Moments of a positive wave function for a sextic potential in three dimensions

A particle in three dimensions has H = −∇² + V with V = 4r⁶ − 8r⁴ − 6r² (ħ²/2m = 1). E₀ is its lowest energy with angular momentum ℓ = 1. Enclose E₀ by the method of Handy and Bessis, with no trial state.

Bounds are rounded outwards (lower ones down, upper ones up). Gaps and percentages come from the rounded numbers as printed.

Writing ψ = rYf(r), with Y a spherical harmonic, makes f a radial function in 5 dimensions, with ∇²f = f″ + 4f′/r and weight r⁴.

The lowest eigenfunction f is positive, so μₙ = (r²ⁿ e^(r² − r⁴/2), f) are moments of a positive measure; set μ₀ = 1. Moving H onto the test function gives Eμₙ = (H(r²ⁿ e^(r² − r⁴/2)), f), which fixes each next moment.

Eμ₀ = 4μ₁ − 10μ₀ gives μ₁ = (E + 10)/4. Now μ₁ ≥ 0, that is E ≥ −10.

Eμ₁ = −10μ₀ − 18μ₁ + 12μ₂ gives μ₂ = (E² + 28E + 220)/48. By Cauchy–Schwarz, μ₀μ₂ − μ₁² ≥ 0, that is −E² − 16E − 40 ≥ 0. Its real zeros are near −12.9 and −3.1010. It is negative for E ≥ −3.1, so E₀ < −3.1.

Eμ₂ = −28μ₁ − 26μ₂ + 20μ₃ gives μ₃ = (E³ + 54E² + 1284E + 9080)/960. By Cauchy–Schwarz, μ₁μ₃ − μ₂² ≥ 0, that is −E⁴ − 44E³ − 324E² + 2080E + 15200 ≥ 0. Its real zeros are near −32.5, −12.5, −5.660 and 6.63. It is negative on [−10, −5.7], so E₀ > −5.7.

So −5.70 ≤ E₀ ≤ −3.10, a gap of 27% of the height above the bottom of the well (9.70). Numerically (uncertified) E₀ ≈ −4.012. On the same scale the lower bounds −10.00 and −5.70 miss it by 62% and 17%, and the upper by 9.4%.